Raising a lower bound a few operators at a time: 5 electrons in 5 orbitals of HOO···CH₃···SiH₃ with C 2.62 Å from O5 and 1.97 Å from Si

The reacting complex HOO···CH₃···SiH₃, with C 2.62 Å from O5 and 1.97 Å from Si, in a straight line. Bond lengths in Å: C–H4 1.08. We keep 5 electrons in 5 localized ROHF/6-31G orbitals of the doublet, and freeze the other 38. Filled in the mean field: 1 = σ(C–Si), 2 = σ(C–H4). Half filled: 3 = p(O5). Empty: 4 = σ*(C–Si), 5 = σ*(C–H4).

Let a_p and b_p remove an up and a down electron from orbital p, and E_pq = a_p†a_q + b_p†b_q. Then H = Σ h_pq E_pq + ½ Σ (pq|rs) (E_pq E_rs − δ_qr E_ps) is defined by these rounded integrals, with h_pq = h_qp and (pq|rs) = (qp|rs) = (rs|pq). Any others are set to zero. That can drop small repulsion integrals, apart from their mean field, which we add to h. With that and the rounding, this H is only a model of the active space. Energies are in millihartree.
h11 = −2021, h22 = −2320, h33 = −1414, h44 = −1315, h55 = −1432, h12 = −142, h13 = 4, h14 = −305, h15 = −45, h23 = −18, h24 = −31, h25 = −140, h34 = 5, h45 = −26
(11|11) = 547, (11|22) = 396, (11|33) = 168, (11|44) = 459, (11|55) = 396, (22|22) = 678, (22|33) = 215, (22|44) = 359, (22|55) = 633, (33|33) = 803, (33|44) = 158, (33|55) = 208, (44|44) = 427, (44|55) = 361, (55|55) = 640
(12|12) = 21, (13|13) = 4, (14|14) = 110, (15|15) = 18, (23|23) = 2, (24|24) = 16, (25|25) = 156, (34|34) = 2, (45|45) = 16
(11|12) = 25, (11|13) = −25, (11|14) = 69, (11|15) = 12, (11|23) = 7, (11|24) = 21, (11|25) = 81, (11|34) = 2, (11|45) = 5, (22|12) = 22, (22|13) = −9, (22|14) = 110, (22|15) = 20, (22|23) = 19, (22|24) = 7, (22|25) = −7, (22|34) = −5, (22|45) = 4, (33|12) = −11, (33|13) = 39, (33|14) = 31, (33|15) = −3, (33|23) = −18, (33|24) = −11, (33|25) = 2, (33|34) = −27, (33|35) = 2, (33|45) = −6, (44|12) = 16, (44|13) = −20, (44|14) = 53, (44|15) = 6, (44|23) = 7, (44|24) = 14, (44|25) = 77, (44|34) = 3, (44|35) = 2, (55|12) = 15, (55|13) = −10, (55|14) = 114, (55|15) = 15, (55|23) = 18, (55|24) = 4, (55|25) = −21, (55|34) = −5
(12|13) = −2, (12|14) = 7, (12|15) = 17, (12|24) = 16, (12|25) = 4, (12|45) = 15, (13|23) = −2, (13|24) = −2, (13|25) = −5, (13|34) = −2, (14|15) = 2, (14|23) = 3, (14|25) = 46, (14|34) = −8, (14|35) = 2, (15|24) = 13, (15|25) = −5, (15|45) = 16, (24|25) = 3, (24|45) = 14, (25|34) = −2, (25|35) = 7, (25|45) = −3

E₀ is the lowest energy of this finite-basis H for 5 electrons with total spin 1/2. ⟨H⟩ is linear in the moments γ_pq = ⟨E_pq⟩ and Γ(pq|rs) = ⟨E_pq E_rs⟩ − δ_qr γ_ps, the spin-free one- and two-electron reduced density matrices (RDMs). As H is real, we can take the state to be real, with γ_pq = γ_qp and Γ(pq|rs) = Γ(rs|pq) = Γ(qp|sr). Minimizing ⟨H⟩ over all values of the moments that meet a chosen set of necessary conditions is a semidefinite program, and gives a lower bound (the variational 2-RDM method, or bootstrap).

Our operators are the excitations E_pq, the triplet excitations M_pq = √6 b_p†a_q, the singlet pairs S_pq = b_q a_p + b_p a_q, the triplet pairs T_pq = √6 a_q a_p, the hole pairs S† and T†, and c_p = √2 a_p and c†. The square roots only clear fractions. Averaging a state over all directions of its spin leaves γ and Γ unchanged, so we always do so, for trial states too. Then γ and Γ determine the averages of our operators' products. Normal ordering gives
⟨E_pq†E_rs⟩ = δ_pr γ_qs + Γ(qp|rs)
⟨M_pq†M_rs⟩ = 3δ_pr γ_qs − Γ(qp|rs) − 2Γ(qs|rp)
⟨S_pq†S_rs⟩ = Γ(pr|qs) + Γ(ps|qr)
⟨T_pq†T_rs⟩ = Γ(pr|qs) − Γ(ps|qr)

The N-representability conditions that we impose are:
- Sum rules, two for the number of electrons and one for the total spin: Σ γ_pp = 5, Σ_r Γ(pq|rr) = 4γ_pq and Σ Γ(pq|qp) = −4.
- Box bounds: 0 ≤ γ_pp ≤ 2, 0 ≤ Γ(pp|qq) ≤ 4, and any other γ is within ±1 and Γ within ±2.
- ⟨A†A⟩ ≥ 0 for each single operator A above.
- The square O†O has ⟨O†O⟩ ≥ 0 for every real combination O of the operators in a chosen basis, so that their moment matrix ⟨A†B⟩ is positive semidefinite. It has a block for each type of operator, and the constant 1 counts as type E. Complete blocks give the P (S, T), Q (S†, T†) and G (E, M) conditions.

This H is small enough to diagonalize, so we do that first. To make a trial state, we take the main kets of the exact lowest state, and optimize and round their amplitudes. This trial state, which we don't normalize, gives an upper bound. In its kets, pq creates the singlet pair a_p†b_q† + a_q†b_p†, pp creates a_p†b_p†, and a lone p creates a_p†.
ψ = 500|11 22 3⟩ − 47|22 44 3⟩ − 44|11 55 3⟩ − 7|14 25 3⟩ + 6|12 45 3⟩ + 5|44 55 3⟩ − 4|11 44 3⟩ − 4|12 44 3⟩ − 4|12 55 3⟩ − 4|22 44 1⟩ − 4|22 55 3⟩
Its energy is U ≈ −6597.270, and its correlation energy, counted from its first ket, is 28. The orbitals hold 1.98, 1.98, 1.00, 0.02 and 0.02 electrons. By the gap we mean U minus the lower bound, and by a gain or loss a rise or fall of the lower bound. We also solve with complete blocks beforehand, and use that bound and E₀ to judge our progress and decide when to stop.

We start with these operators in the basis:
Complete blocks: S†, T†
The bound is then −6840.5.

At each step we look for single operators or small groups that would rule out the current minimizer, and shortlist them, mainly by cheap estimates that use ψ. We try each candidate by solving again, and keep the one that raises the bound most per operator. Those that we show or work through are picked afterwards: the winner, and a sample that favours large gains and violations. Choices are made before rounding, and ties or very near ties are broken arbitrarily. Gains, losses and computed bounds follow from the rounded gaps, so a very small gain or loss shows as zero. Moments, matrix entries, weights and other diagnostics are each rounded from unrounded values, so they can disagree in the last digits, or show as zero when small. Numbers are computed in floating point unless they are called proved. Proved bounds are rounded outwards, and the windows between them come from the printed numbers, as do percentages. By the minimizer we mean the optimal moments, taken near their analytic centre if they aren't unique.

The dual solution is a certificate: it writes ⟨H⟩ as the bound plus nonnegative terms, such as weighted squares. A term's slack is its value in ψ, so the slacks add up to the gap and show where the bound, or ψ, falls short. In a tight certificate, an operator's square can therefore have a large weight only if the operator nearly annihilates ψ. A certificate's split into squares isn't unique, so squares that we quote in different places can come from different splits. If a square averages to −v at the minimizer, forcing it up to zero should raise the bound by about kv²/2, where k is its stiffness. A new operator often gains more than that, since it allows other squares too. One extra solve gives the stiffness of every square: 1/k = gᵀ(∇²Φ)⁻¹g, where g is the gradient of that average with respect to the independent moments, and Φ = −μ Σ log det is the interior-point solver's barrier, summed over the blocks and scalar inequalities, at the central path's point with μ = gap/200.

Step 1. The gap is 243.2. We try 22 candidates, and show 11.
Slack in each block or other part of the certificate, leaving out any that rounds to zero: box bounds 1, single operators 2, S† 143, T† 97.
(a) The minimizer has Γ(25|44) = −0.64 (0.00 in ψ; coefficient 154 in ⟨H⟩, counting every term with this moment), γ44 = 0.11, γ55 = 0.10, Γ(25|52) = 0.01 and Γ(44|44) = 0. For O = E25 + E44,
⟨O†O⟩ = [γ55 + Γ(25|52)] + [γ44 + Γ(44|44)] + 2Γ(25|44) = 0.11 + 0.11 − 1.28 = −1.06, against 0.06 in ψ.
Adding E25 and E44 would give the enlarged matrix the lowest eigenvalue −0.53, whose eigenvector's square has stiffness 270, which suggests a gain of 38. They gain 37.8.
(b) The minimizer has Γ(22|44) = 0.17, Γ(24|42) = −0.02, Γ(24|45) = 0.22, Γ(44|55) = 0.21 and Γ(45|54) = −0.10. For O = M24 − M54,
⟨O†O⟩ = [3γ44 − 2Γ(22|44) − Γ(24|42)] + [3γ44 − 2Γ(44|55) − Γ(45|54)] + 2[Γ(24|45) + 2Γ(25|44)] = 0.01 + 0.01 − 2.12 = −2.10, against 0.06 in ψ.
Adding M24 and M54 would give eigenvalue −1.1 and stiffness 44, so we expect 27. They gain 25.5.
(c) The minimizer has Γ(45|45) = −1.55 (0.00 in ψ; coefficient 16 in ⟨H⟩) and γ34 = 0.87 (0.00 in ψ; coefficient 10 in ⟨H⟩). For A = M54, B = M45 and C = M53,
⟨A†A⟩ = 3γ44 − 2Γ(44|55) − Γ(45|54) = 0.00
⟨A†B⟩ = −3Γ(45|45) = 4.64, ⟨B†B⟩ = 3γ55 − 2Γ(44|55) − Γ(45|54) = 0
⟨A†C⟩ = 3γ34 − 2Γ(34|55) − Γ(35|54) = 3.84, ⟨B†C⟩ = −3Γ(35|45) = −2.62, ⟨C†C⟩ = 3γ33 − 2Γ(33|55) − Γ(35|53) = 2.85
So O = A − 0.9B − 0.6C has ⟨O†O⟩ = −15, against 1.2 in ψ.
Adding M45, M53 and M54 would give eigenvalue −6.8 and stiffness 1.2, so we expect 28. They gain 15.7.
Gains from other candidates: E14 and E55 → 21.5; E33 and E34 → 14.1; M34 and M35 → 6.4; M45 and M54 → 8.6; S13 and S14 → 12.4; S33 and S34 → 18.4; S44, S45 and S55 → 29.9; T13 and T14 → 16.9.
We keep E25 and E44.

Step 2. The gap is 205.4. We try 29 candidates, and show 8.
Terms with most slack, taking at most one from each block: the square of S22† + 0.96 S11† + 0.8 S15† + 0.78 S44† + … with weight 14 has 56; the square of T12† + 0.86 T15† + 0.38 T45† − 0.22 T24† + … with weight 35 has 33.
(a) The minimizer has Γ(44|45) = −0.52 (0.00 in ψ; coefficient 0 in ⟨H⟩), γ45 = −0.17 (0.00 in ψ; coefficient −52 in ⟨H⟩), γ44 = 0.14, γ55 = 0.07, Γ(44|44) = 0.07 and Γ(45|54) = −0.07. For O = E45 + 0.9 E44,
⟨O†O⟩ = [γ55 + Γ(45|54)] + 0.81[γ44 + Γ(44|44)] + 1.8[γ45 + Γ(44|45)] = 0.00 + 0.17 − 1.24 = −1.07, against 0.05 in ψ.
Adding E45 would give eigenvalue −0.61 and stiffness 19, so we expect 3.5. It gains 3.6.
(b) The minimizer has Γ(33|34) = 0.89 (0.00 in ψ; coefficient −54 in ⟨H⟩), γ34 = 0.88 (0.00 in ψ; coefficient 10 in ⟨H⟩), γ33 = 1.00, Γ(33|33) = 0.00 and Γ(34|43) = −0.08. For O = E34 − 0.8 E33,
⟨O†O⟩ = [γ44 + Γ(34|43)] + 0.64[γ33 + Γ(33|33)] − 1.6[γ34 + Γ(33|34)] = 0.06 + 0.64 − 2.83 = −2.13, against 0.65 in ψ.
Adding E33 and E34 would give eigenvalue −1.3 and stiffness 29, so we expect 25. They gain 24.4, and separately they gain 0.0 and 0.0.
(c) The minimizer has Γ(45|45) = −1.36 (0.00 in ψ; coefficient 16 in ⟨H⟩), Γ(45|55) = −0.74 (0.00 in ψ; coefficient 0 in ⟨H⟩), Γ(44|55) = 0.14 and Γ(55|55) = 0. For O = S55 + 0.9 S44 + 0.7 S45,
⟨O†O⟩ = 2Γ(55|55) + 1.62Γ(44|44) + 0.49[Γ(44|55) + Γ(45|54)] + 3.6Γ(45|45) + 2.8Γ(45|55) + 2.52Γ(44|45) = 0.00 + 0.11 + 0.03 − 4.90 − 2.07 − 1.31 = −8.14, against 0.07 in ψ.
Adding S44, S45 and S55 would give eigenvalue −3.5 and stiffness 7.7, so we expect 47. They gain 19.9.
Gains from other candidates: E23 → 3.0; E43 → 4.7; E54 → 9.0; M45 and M54 → 6.2; S33 and S34 → 19.8.
We keep E33 and E34.

Step 3. The gap is 181.0. We try 28 candidates, and show 9.
Slack by part: box bounds 1, single operators 4, E 6, S† 104, T† 66.
(a) The minimizer has Γ(33|45) = 1.31 (0.00 in ψ; coefficient −12 in ⟨H⟩), γ33 = 1.01, γ44 = 0.17, Γ(33|33) = 0.02 and Γ(45|54) = −0.07. For O = E54 − 0.7 E33,
⟨O†O⟩ = [γ44 + Γ(45|54)] + 0.49[γ33 + Γ(33|33)] − 1.4Γ(33|45) = 0.10 + 0.50 − 1.83 = −1.23, against 0.51 in ψ.
Adding E54 would give eigenvalue −1.3 and stiffness 13, so we expect 11. It gains 17.6.
(b) The minimizer has Γ(15|33) = 0.57 (0.00 in ψ; coefficient −6 in ⟨H⟩), Γ(15|44) = −0.29 (0.00 in ψ; coefficient 12 in ⟨H⟩), γ55 = 0.07, Γ(15|51) = −0.01, Γ(33|44) = 0.10 and Γ(44|44) = 0.14. For O = E15 − 0.5 E33 + 0.5 E44,
⟨O†O⟩ = [γ55 + Γ(15|51)] + 0.25[γ33 + Γ(33|33)] + 0.25[γ44 + Γ(44|44)] − Γ(15|33) + Γ(15|44) − 0.5Γ(33|44) = 0.06 + 0.26 + 0.08 − 0.57 − 0.29 − 0.05 = −0.51, against 0.25 in ψ.
Adding E15 would give eigenvalue −0.43 and stiffness 75, so we expect 6.9. It gains 7.7.
(c) The minimizer has Γ(45|45) = −1.47 (0.00 in ψ; coefficient 16 in ⟨H⟩) and Γ(44|55) = 0.14. For O = M45 − M54,
⟨O†O⟩ = [3γ55 − 2Γ(44|55) − Γ(45|54)] + [3γ44 − 2Γ(44|55) − Γ(45|54)] + 6Γ(45|45) = 0.00 + 0.30 − 8.82 = −8.52, against 0.12 in ψ.
Adding M45 and M54 would give eigenvalue −4.3 and stiffness 1.8, so we expect 17. They gain 7.8.
Gains from other candidates: E11 → 8.1; E31 → 4.4; E45 → 13.5; E45 and E54 → 33.7; S44, S45 and S55 → 28.6; T15 and T45 → 21.1.
We keep E54, which moves an electron from σ*(C–Si) to σ*(C–H4). Since E54 takes an electron from the nearly empty σ*(C–Si), it nearly annihilates ψ, and its square averages to only 0.021 there. The new certificate has E54 in the square of E54 − 0.69 E25 − 0.25 E33 + 0.11 E44 + …, with weight 23, and its cross terms with E54 supply −11 of the coefficient −12 of Γ(33|45) in ⟨H⟩.

Step 4. The gap is 163.4. We try 26 candidates, and show 7.
(a) The minimizer has Γ(45|45) = −1.77 (0.00 in ψ; coefficient 16 in ⟨H⟩), Γ(44|44) = 0.13 and Γ(55|55) = 0. For O = S44 + S55,
⟨O†O⟩ = 2Γ(44|44) + 2Γ(55|55) + 4Γ(45|45) = 0.26 + 0.00 − 7.08 = −6.82, against 0.08 in ψ.
Adding S44 and S55 would give eigenvalue −3.4 and stiffness 6.1, so we expect 35. They gain 11.7.
(b) The minimizer has γ44 = 0.17, γ55 = 0.06, Γ(44|55) = 0.12 and Γ(45|54) = −0.06. For O = M45 − M54,
⟨O†O⟩ = [3γ55 − 2Γ(44|55) − Γ(45|54)] + [3γ44 − 2Γ(44|55) − Γ(45|54)] + 6Γ(45|45) = 0.00 + 0.33 − 10.62 = −10.29, against 0.1 in ψ.
Adding M45 and M54 would give eigenvalue −5.1 and stiffness 2.6, so we expect 34. They gain 11.7.
(c) For O = E45 + E54,
⟨O†O⟩ = [γ55 + Γ(45|54)] + [γ44 + Γ(45|54)] + 2Γ(45|45) = 0.00 + 0.11 − 3.54 = −3.43, against 0.05 in ψ.
Adding E45 would give eigenvalue −1.8 and stiffness 24, so we expect 39. It gains 16.1.
Gains from other candidates: the constant → 4.0; E14 → 6.2; E53 → 0.9; T15 and T45 → 14.0.
We keep E45, which moves an electron from σ*(C–H4) to σ*(C–Si). Since E45 takes an electron from the nearly empty σ*(C–H4), it nearly annihilates ψ, and its square averages to only 0.018 there. The new certificate has E45 in the square of E45 + 0.13 E54 − 0.12 E33 − 0.06 E44 + …, with weight 49, and its cross terms with E45 supply 12 of the coefficient 16 of Γ(45|45) in ⟨H⟩.

Step 5. The gap is 147.3. We try 26 candidates, and show 10.
Terms with most slack: the square of T13† + 0.41 T34† + 0.37 T23† + 0.26 T15† + … with weight 46 has 29; the square of S15† + 0.71 S22† + 0.68 S12† + 0.62 S24† + … with weight 51 has 26.
(a) The minimizer has Γ(25|44) = −0.133 (0.00 in ψ; coefficient 154 in ⟨H⟩), Γ(25|25) = −0.38 (−0.17 in ψ; coefficient 156 in ⟨H⟩), γ22 = 1.92, γ44 = 0.17, γ55 = 0.07, Γ(25|52) = 0.007 and Γ(44|44) = 0.06. For O = E25 + 0.5 E44 + 0.2 E52,
⟨O†O⟩ = [γ55 + Γ(25|52)] + 0.25[γ44 + Γ(44|44)] + 0.04[γ22 + Γ(25|52)] + 1.2Γ(25|44) + 0.4Γ(25|25) = 0.077 + 0.058 + 0.077 − 0.160 − 0.152 = −0.100, against 0.038 in ψ.
Adding E52 would give eigenvalue −0.081 and stiffness 2400, so we expect 7.9. It gains 9.7.
(b) The minimizer has Γ(14|55) = −0.76 (0.00 in ψ; coefficient 228 in ⟨H⟩). For A = M15 and B = M45,
⟨A†A⟩ = 3γ55 − 2Γ(11|55) − Γ(15|51) = 0.09
⟨A†B⟩ = −2Γ(14|55) − Γ(15|54) = 1.11, ⟨B†B⟩ = 3γ55 − 2Γ(44|55) − Γ(45|54) = 0
So O = A − B has ⟨O†O⟩ = −2.1, against 0.05 in ψ.
Adding M15 and M45 would give eigenvalue −1.1 and stiffness 39, so we expect 24. They gain 23.8.
(c) The minimizer has Γ(35|55) = 0.82 (0.00 in ψ; coefficient 0 in ⟨H⟩) and Γ(35|45) = −0.77 (0.00 in ψ; coefficient 0 in ⟨H⟩). For A = M35, B = M55 and C = M54,
⟨A†A⟩ = 3γ55 − 2Γ(33|55) − Γ(35|53) = 0.14
⟨A†B⟩ = −3Γ(35|55) = −2.45, ⟨B†B⟩ = 3γ55 − 3Γ(55|55) = 0.22
⟨A†C⟩ = −3Γ(35|45) = 2.31, ⟨B†C⟩ = 3γ45 − 3Γ(45|55) = 0.49, ⟨C†C⟩ = 3γ44 − 2Γ(44|55) − Γ(45|54) = 0.29
So O = A + 0.8B − 0.7C has ⟨O†O⟩ = −7.3, against 0.06 in ψ.
Adding M35, M54 and M55 would give eigenvalue −3.4 and stiffness 1.2, so we expect 6.9. They gain 3.7.
Gains from other candidates: E14 → 6.5; E22 → 3.1; E35 → 4.2; E53 → 3.6; S22 and S55 → 6.5; T14, T15 and T45 → 15.9; T15 and T45 → 14.7.
We keep M15 and M45. The new certificate has M45 in the square of M45 − 0.78 M15, with weight 30, and its cross terms with M45 supply 96 of the coefficient 228 of Γ(14|55) in ⟨H⟩.

Step 6. The gap is 123.5. We try 49 candidates, and show 11.
(a) The minimizer has γ45 = 0.13 (0.00 in ψ; coefficient −52 in ⟨H⟩), Γ(44|45) = −0.08 (0.00 in ψ; coefficient 0 in ⟨H⟩), γ44 = 0.14, γ55 = 0.10, Γ(44|44) = 0.08, Γ(44|55) = 0.12 and Γ(45|54) = −0.06. For O = M44 − M45,
⟨O†O⟩ = [3γ44 − 3Γ(44|44)] + [3γ55 − 2Γ(44|55) − Γ(45|54)] − 2[3γ45 − 3Γ(44|45)] = 0.18 + 0.12 − 1.26 = −0.96, against 0.06 in ψ.
Adding M44 would give eigenvalue −0.56 and stiffness 5.8, so we expect 0.9. It gains 1.6.
(b) The minimizer has Γ(15|54) = 0.65 (0.00 in ψ; coefficient 32 in ⟨H⟩) and Γ(15|51) = −0.03. For O = E15 − E45,
⟨O†O⟩ = [γ55 + Γ(15|51)] + [γ55 + Γ(45|54)] − 2Γ(15|54) = 0.07 + 0.04 − 1.30 = −1.19, against 0.02 in ψ.
Adding E15 would give eigenvalue −0.63 and stiffness 55, so we expect 11. It gains 11.7.
(c) The minimizer has Γ(14|55) = −0.40 (0.00 in ψ; coefficient 228 in ⟨H⟩) and Γ(11|55) = 0.07. For O = T15 + T45,
⟨O†O⟩ = [Γ(11|55) − Γ(15|51)] + [Γ(44|55) − Γ(45|54)] + 2[Γ(14|55) − Γ(15|54)] = 0.10 + 0.18 − 2.10 = −1.82, against 0.05 in ψ.
Adding T15 and T45 would give eigenvalue −0.91 and stiffness 27, so we expect 11. They gain 9.1.
Gains from other candidates: E13 → 0.9; E24 → 9.3; M35, M54 and M55 → 7.3; M35 and M55 → 3.7; M53 → 1.6; M54 → 1.7; S22 and S55 → 8.0; T15, T34 and T45 → 11.3.
We keep E15, which moves an electron from σ*(C–H4) to σ(C–Si). The new certificate has E15 in the square of E45 − 0.93 E54 − 0.76 E15 − 0.31 E44 + …, with weight 18, and its cross terms with E15 supply 25 of the coefficient 32 of Γ(15|45) in ⟨H⟩.

Step 7. The gap is 111.8. We try 49 candidates, and show 11.
(a) The minimizer has Γ(25|44) = −0.124 (0.00 in ψ; coefficient 154 in ⟨H⟩), Γ(25|25) = −0.44 (−0.17 in ψ; coefficient 156 in ⟨H⟩), γ22 = 1.89, γ44 = 0.12, γ55 = 0.11, Γ(25|52) = 0.01 and Γ(44|44) = 0.07. For O = E25 + 0.6 E44 + 0.3 E52,
⟨O†O⟩ = [γ55 + Γ(25|52)] + 0.36[γ44 + Γ(44|44)] + 0.09[γ22 + Γ(25|52)] + 1.56Γ(25|44) + 0.6Γ(25|25) = 0.120 + 0.068 + 0.171 − 0.193 − 0.264 = −0.098, against 0.11 in ψ.
Adding E52 would give eigenvalue −0.12 and stiffness 1100, so we expect 7.9. It gains 9.3.
(b) The minimizer has Γ(14|25) = −0.68 (−0.08 in ψ; coefficient 92 in ⟨H⟩) and Γ(25|44) = −0.12 (0.00 in ψ; coefficient 154 in ⟨H⟩). For A = E25, B = E44 and C = E41,
⟨A†A⟩ = γ55 + Γ(25|52) = 0.11
⟨A†B⟩ = Γ(25|44) = −0.12, ⟨B†B⟩ = γ44 + Γ(44|44) = 0.20
⟨A†C⟩ = Γ(14|25) = −0.68, ⟨B†C⟩ = γ14 + Γ(14|44) = −0.36, ⟨C†C⟩ = γ11 + Γ(14|41) = 1.87
So O = A + 0.6B + 0.4C has ⟨O†O⟩ = −0.38, against 0.29 in ψ.
Adding E41 would give eigenvalue −0.28 and stiffness 340, so we expect 13. It gains 17.1.
(c) The minimizer has Γ(35|55) = 1.04 (0.00 in ψ; coefficient 0 in ⟨H⟩), Γ(33|55) = 0.21, Γ(35|53) = −0.11 and Γ(55|55) = 0. For O = M35 + M55,
⟨O†O⟩ = [3γ55 − 2Γ(33|55) − Γ(35|53)] + [3γ55 − 3Γ(55|55)] − 6Γ(35|55) = 0.02 + 0.33 − 6.24 = −5.89, against 0.03 in ψ.
Adding M35 and M55 would give eigenvalue −3.1 and stiffness 0.89, so we expect 4.3. They gain 3.8, and separately they gain 0.9 and 1.3.
Gains from other candidates: E24 → 6.6; E53 → 3.5; E55 → 12.6; M34 → 0.8; M43 → 1.1; M44 → 1.2; S22 and S55 → 7.6; T34 and T45 → 2.1.
We keep E41, which moves an electron from σ(C–Si) to σ*(C–Si). The new certificate has E41 in the square of E25 + 0.68 E44 + 0.24 E41 − 0.15 E15 + …, with weight 74, and its cross terms with E41 supply 36 of the coefficient 92 of Γ(14|25) in ⟨H⟩.

Step 8. The gap is 94.7. We try 47 candidates.
Slack by part: single operators 2, E 17, M 2, S† 55, T† 19.
The off-diagonal moments that lower the minimizer's energy most, relative to ψ, are Γ(25|25) = −0.44 (−0.17 in ψ; coefficient 156 in ⟨H⟩), Γ(14|22) = −0.17 (0.00 in ψ; coefficient 220 in ⟨H⟩), Γ(14|25) = −0.37 (−0.08 in ψ; coefficient 92 in ⟨H⟩) and Γ(14|14) = −0.41 (−0.19 in ψ; coefficient 110 in ⟨H⟩).
As a check, we then solve for each operator not yet in block E, with these gains: the constant → 9.1; E11 → 6.4; E12 → 2.5; E13 → 4.5; E14 → 8.1; E21 → 1.3; E22 → 5.5; E23 → 3.5; E24 → 9.8; E31 → 4.0; E32 → 0.9; E35 → 5.3; E42 → 1.3; E43 → 1.4; E51 → 1.9; E52 → 13.1; E53 → 4.1; E55 → 11.4.
And for each not yet in block M: M11 → 0.1; M12 → 0.0; M13 → 0.0; M14 → 0.1; M21 → 0.2; M22 → 0.1; M23 → 0.0; M24 → 0.6; M25 → 0.3; M31 → 0.2; M32 → 1.9; M33 → 0.0; M34 → 0.6; M35 → 0.8; M41 → 0.0; M42 → 0.1; M43 → 0.7; M44 → 1.1; M51 → 0.1; M52 → 1.3; M53 → 0.3; M54 → 0.0; M55 → 2.6.
The best of these is also the best of our candidates. We keep E52, which moves an electron from σ(C–H4) to σ*(C–H4). To see why E25 and E52 go together, note that E25|11 55 3⟩ = E52|11 22 3⟩. These kets have amplitudes −44 and 500 in ψ, so they cancel in E25 + 0.088 E52. Its square averages to 0.0033 in ψ, against 0.019 for E25 alone. The new certificate has E52 in the square of E25 + 0.33 E44 − 0.24 E15 + 0.21 E52 + …, with weight 146, and its cross terms with E52 supply 62 of the coefficient 156 of Γ(25|25) in ⟨H⟩.

Step 9. The gap is 81.6. We try 46 candidates, and show 8.
Terms with most slack: the square of S11† + 0.6 S24† + 0.56 S22† + 0.33 S15† + … with weight 51 has 17; the square of E25 + 0.28 E44 − 0.28 E15 + 0.22 E52 + … with weight 128 has 10; the square of T23† + 0.8 T13† + 0.39 T34† − 0.35 T12† + … with weight 17 has 9.
(a) The minimizer has Γ(15|55) = −0.24 (0.00 in ψ; coefficient 30 in ⟨H⟩) and Γ(34|55) = −0.19 (0.00 in ψ; coefficient −10 in ⟨H⟩). For A = E55, B = E15, C = E34 and D = E33,
⟨A†A⟩ = γ55 + Γ(55|55) = 0.10
⟨A†B⟩ = Γ(15|55) = −0.24, ⟨B†B⟩ = γ55 + Γ(15|51) = 0.08
⟨A†C⟩ = Γ(34|55) = −0.19, ⟨B†C⟩ = Γ(15|43) = 0.06, ⟨C†C⟩ = γ44 + Γ(34|43) = 0.16
⟨A†D⟩ = Γ(33|55) = 0.20, ⟨B†D⟩ = Γ(15|33) = 0.17, ⟨C†D⟩ = γ34 + Γ(33|34) = 0.38, ⟨D†D⟩ = γ33 + Γ(33|33) = 1.00
So O = A + 0.7B + 0.7C − 0.5D has ⟨O†O⟩ = −0.66, against 0.27 in ψ.
Adding E55 would give eigenvalue −0.41 and stiffness 120, so we expect 10. It gains 12.1.
(b) The minimizer has Γ(13|54) = 0.103 (0.00 in ψ; coefficient 0 in ⟨H⟩), Γ(13|25) = 0.32 (0.00 in ψ; coefficient −10 in ⟨H⟩), γ22 = 1.90, γ33 = 1.00, γ55 = 0.10, Γ(13|31) = −0.95, Γ(25|45) = 0.01, Γ(25|52) = 0.01 and Γ(45|54) = −0.05. For O = E13 − 0.8 E45 − 0.2 E52,
⟨O†O⟩ = [γ33 + Γ(13|31)] + 0.64[γ55 + Γ(45|54)] + 0.04[γ22 + Γ(25|52)] − 1.6Γ(13|54) − 0.4Γ(13|25) + 0.32Γ(25|45) = 0.050 + 0.032 + 0.076 − 0.165 − 0.128 + 0.003 = −0.132, against 0.10 in ψ.
Adding E13 would give eigenvalue −0.20 and stiffness 130, so we expect 2.6. It gains 6.5.
Gains from other candidates: the constant → 11.5; E24 → 11.8; E35 → 6.2; M35 → 1.1; M35 and M55 → 5.8; S33 and S34 → 4.9.
We keep E55, which counts the electrons in σ*(C–H4).

Step 10. The gap is 69.5. We try 44 candidates, and show 11.
(a) The minimizer has Γ(14|55) = −0.11 (0.00 in ψ; coefficient 228 in ⟨H⟩) and Γ(14|33) = 0.17 (0.00 in ψ; coefficient 62 in ⟨H⟩). For A = E14, B = E55, C = E33 and D = E41,
⟨A†A⟩ = γ44 + Γ(14|41) = 0.04
⟨A†B⟩ = Γ(14|55) = −0.11, ⟨B†B⟩ = γ55 + Γ(55|55) = 0.12
⟨A†C⟩ = Γ(14|33) = 0.17, ⟨B†C⟩ = Γ(33|55) = 0.19, ⟨C†C⟩ = γ33 + Γ(33|33) = 1.00
⟨A†D⟩ = Γ(14|14) = −0.37, ⟨B†D⟩ = Γ(14|55) = −0.11, ⟨C†D⟩ = Γ(14|33) = 0.17, ⟨D†D⟩ = γ11 + Γ(14|41) = 1.89
So O = A + 0.7B − 0.3C + 0.2D has ⟨O†O⟩ = −0.27, against 0.12 in ψ.
Adding E14 would give eigenvalue −0.24 and stiffness 270, so we expect 7.8. It gains 18.0.
(b) The minimizer has Γ(35|55) = 0.95 (0.00 in ψ; coefficient 0 in ⟨H⟩) and Γ(35|45) = −0.60 (0.00 in ψ; coefficient 0 in ⟨H⟩). For A = M35, B = M55 and C = M54,
⟨A†A⟩ = 3γ55 − 2Γ(33|55) − Γ(35|53) = 0
⟨A†B⟩ = −3Γ(35|55) = −2.86, ⟨B†B⟩ = 3γ55 − 3Γ(55|55) = 0.23
⟨A†C⟩ = −3Γ(35|45) = 1.80, ⟨B†C⟩ = 3γ45 − 3Γ(45|55) = 0.15, ⟨C†C⟩ = 3γ44 − 2Γ(44|55) − Γ(45|54) = 0.12
So O = A + 0.8B − 0.6C has ⟨O†O⟩ = −6.7, against 0.05 in ψ.
Adding M35, M54 and M55 would give eigenvalue −3.4 and stiffness 1.1, so we expect 6.4. They gain 3.5, and separately they gain 0.2, 0.1 and 0.1.
Gains from other candidates: E24 → 17.1; E32 → 4.0; E35 → 4.4; M24 → 1.6; M33 → 0.2; M34 → 0.4; M35 → 0.2; M35 and M55 → 2.5; S24 and S44 → 5.7.
We keep E14, which moves an electron from σ*(C–Si) to σ(C–Si). Note that E14|22 44 3⟩ = E41|11 22 3⟩. These kets have amplitudes −47 and 500 in ψ, so they cancel in E14 + 0.094 E41. Its square averages to 0.0034 in ψ, against 0.021 for E14 alone. The new certificate has E14 in the square of E14 + 0.37 E55 + 0.27 E25 + 0.18 E41 + …, with weight 154, and its cross terms with E14 supply 114 of the coefficient 228 of Γ(14|55) in ⟨H⟩.

Step 11. The gap is 51.5. We try 27 candidates, and show 8.
Terms with most slack: the square of S24† + 0.72 S22† + 0.64 S11† + 0.53 S25† + … with weight 29 has 10; the square of T23† − 0.35 T12† + 0.28 T13† + 0.23 T14† + … with weight 38 has 6; the square of E25 + 0.68 E14 + 0.33 E44 + 0.22 E52 + … with weight 128 has 6.
add | lowest eigenvector of the enlarged matrix | eigenvalue −v | eigenvector's square in ψ | k | kv²/2 | gain
1 | 0.5 E33 − 0.5 E14 − 0.3 E34 − 0.5 + … | −0.10 | 0.010 | 2300 | 12 | 11.5
E11 | 0.6 E33 − 0.5 E14 − 0.3 E25 − 0.3 E11 + … | −0.14 | 0.011 | 920 | 9.0 | 11.2
E24 | 0.7 E24 + 0.5 E54 + 0.4 E44 + 0.2 E34 + … | −0.37 | 0.032 | 260 | 18 | 14.6
E32 | 0.5 E55 + 0.5 E14 + 0.4 E25 + 0.3 E32 + … | −0.10 | 0.11 | 300 | 1.5 | 3.5
E35 | 0.7 E35 + 0.5 E44 − 0.4 E55 + 0.2 E45 + … | −1.6 | 0.03 | 9.0 | 12 | 5.7
M35, M54, M55 | 0.7 M35 + 0.6 M55 − 0.3 M54 − 0.1 M45 + … | −3.1 | 0.02 | 1.7 | 8.2 | 4.1
M35, M55 | 0.7 M35 + 0.7 M55 − 0.1 M45 + … | −2.8 | 0.02 | 1.4 | 5.5 | 3.7
S34, S35, S55 | 0.7 S55 − 0.6 S35 + 0.3 S34 | −2.1 | 0.02 | 4.3 | 9.5 | 3.1
We keep E24, which moves an electron from σ*(C–Si) to σ(C–H4). The new certificate has E24 in the square of E24 + 0.86 E15 + 0.64 E44 + 0.43 E54 + …, with weight 29, and its cross terms with E24 supply 25 of the coefficient 28 of Γ(24|45) in ⟨H⟩.

In tables, O combines the new operators, and perhaps some already in the basis, so that its square has a negative average at the minimizer.

Steps 12 to 26, showing only what we keep:
step | gap | add | O | ⟨O†O⟩ | in ψ | gain
12 | 36.9 | 1 | E14 − 0.8 E33 + 0.2 E41 + 0.8 | −0.14 | 0.026 | 12.0
13 | 24.89 | E35 | E35 + E44 | −2.1 | 0.05 | 5.22
14 | 19.67 | E11 | E33 − 0.9 E44 − 0.5 E11 | −0.024 | 0.0068 | 4.13
15 | 15.54 | E51 | E24 + 0.6 E15 + 0.1 E51 | −0.010 | 0.019 | 0.91
16 | 14.63 | E32 | E55 + 0.9 E15 − 0.8 E44 + 0.6 E14 + 0.3 E32 | −0.055 | 0.15 | 1.26
17 | 13.37 | E13 | E13 − 0.9 E44 | −0.16 | 0.038 | 1.62
18 | 11.75 | E42 | E15 + 0.5 E35 + 0.1 E42 | −0.0087 | 0.023 | 0.70
19 | 11.05 | E43 | E14 + 0.1 E41 − 0.1 E43 + 0.05 E52 | −0.011 | 0.0089 | 0.73
20 | 10.32 | E53 | E25 + 0.1 E52 + 0.1 E53 + 0.05 E41 | −0.0083 | 0.011 | 0.68
21 | 9.64 | M25, M35, M41, M52 | M25 − 0.7 M35 − 0.1 M41 − 0.1 M52 | −0.16 | 0.060 | 2.73
22 | 6.91 | E31 | E34 + 0.6 E25 − 0.2 E31 | −0.033 | 0.056 | 0.94
23 | 5.97 | M14 | M14 − 0.1 M41 | −0.023 | 0.0016 | 0.71
24 | 5.26 | E21 | E54 + 0.8 E21 | −0.012 | 0.011 | 0.62
25 | 4.64 | E12 | E12 + 0.9 E45 + 0.7 E15 − 0.5 E21 | −0.014 | 0.014 | 0.73
26 | 3.91 | M11, M22 | M11 + M22 | −0.066 | 0.0048 | 0.72

With 33 operators added, the bound is −6600.46 and the gap is 3.19. We stop here to keep the program small.

To judge what completing one block would gain, we can add up kv²/2 over the negative eigenvectors that it would have at the last minimizer:
block | lowest eigenvalue | Σ kv²/2 | gain
E | −0.023 | 0.02 | 0.13
M | −0.033 | 0.25 | 1.06
S | −0.054 | 0.45 | 0.71
T | −0.0056 | 0.01 | 0.19
Completing every block, which gives all of P, Q and G, would leave a gap of 1.279. Adding the T1 and T2 conditions as well, ⟨O†O + OO†⟩ ≥ 0 for every cubic O, would leave 0.200.

To see which of the first 18 choices still matter, we take each out of the final basis in turn:
operators | gain when added | loss if removed now
E25, E44 | 37.8 | 64.1
E33, E34 | 24.4 | 23.34
E54 | 17.6 | 30.7
E45 | 16.1 | 27.2
M15, M45 | 23.8 | 0.03
E15 | 11.7 | 3.76
E41 | 17.1 | 13.77
E52 | 13.1 | 11.91
E55 | 12.1 | 0.02
E14 | 18.0 | 15.85
E24 | 14.6 | 7.84
1 | 12.0 | 5.21
E35 | 5.22 | 0.35
E11 | 4.13 | 4.82
E51 | 0.91 | 0.29
E32 | 1.26 | 0.62
E13 | 1.62 | 0.46
E42 | 0.70 | 0.12

The sum-of-squares certificate for the conditions that we chose, rounded to rational numbers and verified in exact arithmetic, proves E₀ ≥ −6600.46. These are some of its main squares:
weight | operator | slack
413 | E25 + 0.22 E44 + 0.22 E11 − 0.5 + … | 0.27
218 | E14 − 0.17 E44 − 0.15 E11 + 0.3 + … | 0.27
104 | E44 + 0.99 E11 + 0.48 E21 − 1.98 + … | 0.29
88 | M25 + 0.12 M14 − 0.1 M52 − 0.06 M15 + … | 0.08
66 | S11† + 0.32 S22† + 0.11 S44† + 0.1 S12† + … | 0.21
42 | M14 − 0.1 M41 + 0.05 M15 + … | 0.04
The sum E11 + E44 counts the electrons in σ(C–Si) and σ*(C–Si) together, and that number fluctuates much less than its parts: its variance is 0.00082 in ψ, against 0.038 for E44 alone.

With the trial state, we have proved −6600.46 ≤ E₀ ≤ −6597.26, a window of 3.20, or 11% of ψ's correlation energy. Our earlier diagonalization gave E₀ ≈ −6597.44, so the lower bound is off by 3.02 and the upper by 0.18.